Young-diagram inequalities for an SU(3) strip with three sites, one square and one hexagon per cell

For each n ∈ ℤ, the sites aₙ, bₙ and cₙ have three states (colours), P swaps two sites, and

H = Σₙ [2 [P(aₙ, aₙ₊₁) + P(bₙ, bₙ₊₁)] + P(aₙ, bₙ₊₁) + P(bₙ, cₙ₊₁) + P(cₙ, aₙ₊₂)].

Bound the ground-state energy per cell, e, in exact rationals.

Bounds are rounded outwards (lower ones down, upper ones up), but values after ≈ are rounded to the nearest. The gap and percentages come from the printed bounds.

Averaged over n, let x = ⟨P(aₙ, aₙ₊₁) + P(bₙ, bₙ₊₁)⟩/2, y = ⟨P(aₙ, bₙ₊₁)⟩ and z = ⟨P(bₙ, cₙ₊₁) + P(cₙ, aₙ₊₂)⟩/2, so that e = 4x + y + 2z. A block here is two groups of sites, with one coupling inside each and one between them. The sum P(A) of all swaps in a group equals Σ(column − row) over the boxes of its Young diagram, which has at most three rows and is written by row lengths. The swaps across are P(A; B) = P(A ∪ B) − P(A) − P(B), and α⊗β → γ gives the diagrams of A, B and A ∪ B. A block's lowest level, averaged over its images under the lattice's symmetries, is a linear inequality on the means, and a linear program combines these.

Single bonds give x ≥ −1, y ≥ −1 and z ≥ −1, so e ≥ −4 − 1 − 2 = −7. Such blocks of three gain nothing in x, y and z alone.

Blocks of four sites:
- P(a₁, b₃; a₂, b₂) is least for [11]⊗[2] → [211], at −2 + 1 − 1 = −2, tied with [2]⊗[11] → [211] and [2]⊗[2] → [22], so x + y ≥ −1 (the last optimum had −2).
- P(b₁, b₃, c₃; b₂) is least for [21]⊗[1] → [211], at −2 − 0 = −2, so 2x + z ≥ −2 (was −3).
Then e = (x + y) + (3/2)(2x + z) + (1/2)z ≥ −1 − 3 − 1/2 = −9/2 = −4.5. An optimal point is x = −1/2, y = −1/2, z = −1.

Blocks of five sites:
- P(a₁, b₁, b₃, c₃; b₂) is least for [22]⊗[1] → [221], at −2 − 0 = −2, tied with [31]⊗[1] → [311], so 2x + y + z ≥ −2 (was −5/2).
Then e = (2x + y + z) + (2x + z) ≥ −2 − 2 = −4. An optimal point is x = −1/2, y = 0, z = −1. Such blocks of six gain nothing in x, y and z alone.

All two-group blocks of up to six among nine consecutive sites (ordered a₁, b₁, c₁, a₂, …), with 16 unknowns, stay at −4.

From above, take products of antisymmetrized blocks. A swap is −1 inside one, and between blocks its mean is the chance of equal colours. Periods of 1, 2, 3 and 4 cells were searched.
- Single sites, repeated every two cells: give colour 1 to a₁, b₁, colour 2 to c₁, a₂ and colour 3 to b₂, c₂. Then x = 0, y = 0 and z = 0, so e ≤ 0.
- Pairs, repeated every three cells: antisymmetrize a₂a₃ in colours {1, 2} and b₂b₃ in colours {1, 2}; give colour 1 to c₂ and colour 3 to a₁, b₁, c₁, c₃. Then x = (4×0 − 2×1)/6 = −1/3, y = (2×0 + 1/2)/3 = 1/6 and z = 0, so e ≤ −7/6 ≈ −1.1667.
- Up to three sites, repeated every two cells: antisymmetrize b₁b₂c₂ in a singlet and c₁a₂a₃ in a singlet. Then x = (2×1/3 − 2×1)/4 = −1/3, y = 1/3 and z = (−2×1 + 2×1/3)/4 = −1/3, so e ≤ −5/3 ≈ −1.6667.

Numerically, weighted clusters of 9 sites certify e ≥ −4.204 (0.5 s for the best cluster tried), and a matrix-product state of bond dimension 32 certifies e ≤ −2.641 (5 s). The gap between the rational bounds −4 and −5/3 is 2.33, about 47% of the best upper bound's depth below the infinite-temperature energy of 7/3.

The matrix-product state has x = −0.558, y = 0.101 and z = −0.255 (uncertified).

With coupling J on the y and z bonds, e = 4x + Jy + 2Jz. The inequalities above give:

J | optimal x, y, z | e ≥
0 to 1 | −1, 0, 0 | −4
1 to 2 | −1/2, 0, −1 | −2 − 2J
2 to 8 | 0, −1, −1 | −3J